Bound states of a waveguide junction with three leads

· · · ↑ · ↑
· A B C D E
· · F · · ·
G H I · · ·
· ↓ · · · ·

The lettered columns are 2, 3, 3, 2, 1 and 1 wide, and the rows, from the top, 1, 3 and 2 high. Each arrow continues its row or column to infinity. With hard walls, bound the eigenvalues λₙ of −∇² below the continuum.

Bounds are rounded outwards (lower ones down, upper ones up).

The leads are 1, 2 and 3 wide, so the continuum's edge is π²/9 = 1.096623. Cutting off the leads and separating these pieces, with Neumann conditions on all sides that aren't entirely wall, can only lower any level that lies below the edge:

piece | size | hard on | levels/π²
AB | 6×1 | left, top | too high: (1/12)² + (1/2)² = 37/144
CDE | 4×1 | right, bottom | too high: (1/8)² + (1/2)² = 17/64
F | 3×3 | left, right | too high: (1/3)² + 0 = 1/9
GH | 5×2 | left, top | (1/10)² + (1/4)² = 29/400; too high: (3/10)² + (1/4)² = 61/400
I | 3×2 | right, bottom | (1/6)² + (1/4)² = 13/144; too high: (1/2)² + (1/4)² = 5/16

With two values below 1/9, at most two levels lie there. Hard walls around BFI give 5/36, too high to show binding.

Hersch's method gives each shared border its own number p, and adds p∫ψ² over that border to the energy on one side and −p∫ψ² on the other, which changes nothing in total. Each rectangle then separates into intervals with these Robin coefficients at their ends (∞ at walls, 0 at leads), and the lettered part's energy is at least the lowest rectangle's level. The table gives each interval's two coefficients and its ground state, with rounded constants and coordinates measured within the rectangle, and adds up the exact levels, each rounded down.

cell | x ends: ground state | y ends: ground state | level ≥
A | (∞, −2.98): sinh(2.98x) | (∞, ∞): sin(πy) | −8.881 + 9.869 = 0.988
B | (2.98, 1.24): sin(0.776x + 0.25) | (−0.88, ∞): sin(0.593(1−y)) | 0.602 + 0.351 = 0.953
C | (−1.24, 2.98): sinh(1.23(2−x) + 0.44) | (∞, 0): sin(πy/2) | −1.520 + 2.467 = 0.947
D | (−2.98, 1.46): cosh(2.99(1−x) + 0.53) | (∞, ∞): sin(πy) | −8.912 + 9.869 = 0.957
E | (−1.46, ∞): sinh(1.23(1−x)) | (∞, 0): sin(πy/2) | −1.514 + 2.467 = 0.953
F | (∞, ∞): sin(πx/3) | (−0.42, 0.88): sinh(0.390(3−y) + 0.48) | 1.096 − 0.152 = 0.944
G | (∞, −1.25): sinh(1.23x) | (∞, ∞): sin(πy/2) | −1.518 + 2.467 = 0.949
H | (1.25, 0.36): sin(0.569x + 0.43) | (0, ∞): cos(πy/4) | 0.323 + 0.616 = 0.939
I | (−0.36, ∞): sinh(0.165(3−x)) | (∞, 0.42): sin(0.987y) | −0.028 + 0.973 = 0.945

The lowest is 0.939, which is below the edge and decides nothing.

Cut each lead off. A hard wall at the cut raises the levels. A Robin wall with the coefficient κ = √(t − ε), where t is that lead's threshold, can only lower any level that lies below the energy ε. With ε at the edge, finite elements (Lehmann–Goerisch from below, Ritz from above) bracket the count:

lead kept, in widths | Robin levels ≥ | hard levels ≤ | count | time
0 | 1.167 | 1.309 | 0 | 0.4 s
1/2 | 1.145 | 1.290 | 0 | 0.5 s
3/2 | 1.118 | 1.208 | 0 | 0.3 s

So no level lies below the edge.